Sums of squares for a spin-½ chain with XIX, XZX, XZZ, ZZX and YY terms

Each site n ∈ ℤ has a spin ½, with Pauli matrices Xₙ, Yₙ, Zₙ, and

H = Σₙ [−XₙXₙ₊₂ − 0.25 XₙZₙ₊₁Xₙ₊₂ + XₙZₙ₊₁Zₙ₊₂ + ZₙZₙ₊₁Xₙ₊₂ − YₙYₙ₊₁].

Bound the ground-state energy per site, e, by writing H as a constant plus squares.

Bounds are rounded outwards (lower ones down, upper ones up). Gaps come from the printed numbers.

Term by term, e ≥ −4.25. Anticommuting terms do better, with a term shared among its translates where that helps: ((1/3)X₁Z₂Z₃ + (1/3)X₂Z₃Z₄ + (1/3)X₃Z₄Z₅)² = 1/3 and (−X₁X₃ − Y₁Y₂ − 0.25X₂Z₃X₄ + Z₂Z₃X₄)² = 3.0625, so e ≥ −√(1/3) − 1.75 ≥ −2.328.

A square A†A has a nonnegative mean, and a Pauli string's lies in [−1, 1]. Write ≃ for equality once summed over translates.
A = 9 − 5Y₁Y₂ − 4X₁X₃ − X₂Z₃X₄ + 5X₂Z₃Z₄ + 2Z₂Z₃X₄ has A†A = 152 − 90Y₁Y₂ − 72X₁X₃ + 20Y₂Y₄ − 18X₂Z₃X₄ + 90X₂Z₃Z₄ + 36Z₂Z₃X₄ ≃ 152 − 90Y₁Y₂ − 72X₁X₃ + 20Y₁Y₃ − 18X₁Z₂X₃ + 90X₁Z₂Z₃ + 36Z₁Z₂X₃.
B = 9 − 4Y₁Y₃ − 4X₃X₅ − X₂Z₃X₄ + 5Z₂Z₃X₄ + 5Z₃Z₄X₅ has B†B = 164 − 72Y₁Y₃ − 72X₃X₅ − 18X₂Z₃X₄ + 90Z₂Z₃X₄ + 90Z₃Z₄X₅ ≃ 164 − 72X₁X₃ − 72Y₁Y₃ − 18X₁Z₂X₃ + 180Z₁Z₂X₃.
The summand of H is then ≃ 0.01087 A†A + 0.00302 B†B − 2.14752 − 0.0217 Y₁Y₂ + 0.00008 X₁X₃ + 0.00004 Y₁Y₃ + 0.00002 X₁Z₂X₃ + 0.0217 X₁Z₂Z₃ + 0.06508 Z₁Z₂X₃, so e ≥ −2.25614, after subtracting the sizes of the leftover strings.

A better choice:
C = 11 − 7Y₁Y₂ − 5X₁X₃ − 2X₂Z₃X₄ + 4X₂Z₃Z₄ + 4Z₂Z₃X₄ has C†C = 231 − 154Y₁Y₂ − 110X₁X₃ + 32Y₂Y₄ − 44X₂Z₃X₄ + 88X₂Z₃Z₄ + 88Z₂Z₃X₄ ≃ 231 − 154Y₁Y₂ − 110X₁X₃ + 32Y₁Y₃ − 44X₁Z₂X₃ + 88X₁Z₂Z₃ + 88Z₁Z₂X₃.
D = 7 − 5Y₃Y₄ − 3X₂X₄ − X₁Z₂X₃ + 2X₁Z₂Z₃ + 3Z₁Z₂X₃ has D†D = 97 − 70Y₃Y₄ + 12Y₁Y₃ − 42X₂X₄ − 14X₁Z₂X₃ + 28X₁Z₂Z₃ + 42Z₁Z₂X₃ ≃ 97 − 70Y₁Y₂ − 42X₁X₃ + 12Y₁Y₃ − 14X₁Z₂X₃ + 28X₁Z₂Z₃ + 42Z₁Z₂X₃.
E = 11 − 3Y₁Y₃ − 5X₃X₅ + 3X₁Z₂Z₃ + 5X₂Z₃Z₄ + Z₂Z₃X₄ + 5X₃Z₄Z₅ + Z₃Z₄X₅ has E†E = 216 − 66Y₁Y₃ + 10Y₂Y₄ − 110X₃X₅ + 10Y₃Y₅ + 6X₁X₄ + 10X₂X₅ + 66X₁Z₂Z₃ − 18Z₁Z₂X₃ + 110X₂Z₃Z₄ + 22Z₂Z₃X₄ + 110X₃Z₄Z₅ + 22Z₃Z₄X₅ + 10Z₂Y₃Y₄Z₅ + 6X₁Z₂Z₄X₅ ≃ 216 − 110X₁X₃ − 46Y₁Y₃ + 16X₁X₄ + 286X₁Z₂Z₃ + 26Z₁Z₂X₃ + 10Z₁Y₂Y₃Z₄ + 6X₁Z₂Z₄X₅.
F = 7 − 3X₁X₃ − 2Y₁Y₃ − X₁Z₂Z₃ + 4Z₁Z₂X₃ − X₂Z₃Z₄ + 4Z₂Z₃X₄ + 4Z₃Z₄X₅ has F†F = 112 − 42X₁X₃ − 36Y₁Y₃ − 12Z₁Z₃ − 8Y₂Y₄ − 8X₁X₄ − 8X₂X₅ − 30X₁Z₂Z₃ + 60Z₁Z₂X₃ − 14X₂Z₃Z₄ + 56Z₂Z₃X₄ + 56Z₃Z₄X₅ − 8Z₁Y₂Y₃Z₄ − 8X₁Z₂Z₄X₅ ≃ 112 − 42X₁X₃ − 44Y₁Y₃ − 12Z₁Z₃ − 16X₁X₄ − 44X₁Z₂Z₃ + 172Z₁Z₂X₃ − 8Z₁Y₂Y₃Z₄ − 8X₁Z₂Z₄X₅.
The summand of H is then ≃ 0.00379 C†C + 0.006 D†D + 0.00207 E†E + 0.0021 F†F − 2.13981 + 0.00366 Y₁Y₂ − 0.0152 X₁X₃ − 0.00566 Y₁Y₃ + 0.0252 Z₁Z₃ + 0.00048 X₁X₄ + 0.00076 X₁Z₂X₃ − 0.00114 X₁Z₂Z₃ − 0.00054 Z₁Z₂X₃ − 0.0039 Z₁Y₂Y₃Z₄ + 0.00438 X₁Z₂Z₄X₅, so e ≥ −2.20073, after subtracting the sizes of the leftover strings.

Matrix-product states of bond dimension χ give e ≤ −1.825 (χ = 2), −1.852 (χ = 4) and −1.862 (χ = 8 to 32). From its unrounded means, the best has ⟨C†C⟩ = 28.2, ⟨D†D⟩ = 12.7, ⟨E†E⟩ = 30.3 and ⟨F†F⟩ = 18.4. With their weights these contribute 0.107 + 0.076 + 0.063 + 0.039 = 0.285 to its excess of about 0.339 over −2.20073, and the leftover strings the rest. The best product state found has −1.315, which puts the correlation energy at about 0.547. Gaps to −1.862 below are fractions of that.

A semidefinite program finds the best squares built from all strings, of limited length, in a window of sites, with leftover terms of H bounded by their size:

most factors | most sites spanned | window | strings | e ≥ | gap | time
1 | 1 | 4 | 13 | −4.25 | 437% | 0.01 s
1 | 1 | 12 | 37 | −4.25 | 437% | 0.02 s
2 | 2 | 4 | 40 | −2.299 | 80% | 0.03 s
2 | 2 | 10 | 112 | −2.140 | 51% | 0.4 s
2 | 3 | 6 | 100 | −2.035 | 32% | 0.3 s
3 | 3 | 4 | 112 | −2.038 | 32% | 0.2 s
3 | 3 | 6 | 208 | −2.002 | 26% | 2 s
2 | 3 | 10 | 184 | −1.991 | 24% | 3 s

So −1.991 ≤ e ≤ −1.862. The lower bound comes from the row (2, 3, 10), by a separate certificate that is not printed. The row (2, 3, 6) falls from −2.035 to −2.075 when the squares may not use Zₙ anywhere, −2.053 without YₙXₙ₊₁, −2.053 without XₙYₙ₊₁, −2.047 without YₙZₙ₊₁, −2.047 without ZₙYₙ₊₁, −2.046 without XₙZₙ₊₁, −2.046 without ZₙXₙ₊₁ and −2.046 without Yₙ. Other strings, which it uses no more than these, were not tested.

uncertified mean | best row's optimum | trial state
XₙXₙ₊₂ | 0.353 | 0.482
XₙZₙ₊₁Xₙ₊₂ | 0.092 | 0.092
XₙZₙ₊₁Zₙ₊₂ | −0.504 | −0.414
ZₙZₙ₊₁Xₙ₊₂ | −0.504 | −0.414
YₙYₙ₊₁ | 0.606 | 0.529
YₙYₙ₊₂ | 0.356 | 0.270
ZₙZₙ₊₂ | −0.065 | −0.041
XₙXₙ₊₃ | 0.352 | 0.504
ZₙYₙ₊₁Yₙ₊₂Zₙ₊₃ | 0.149 | 0.069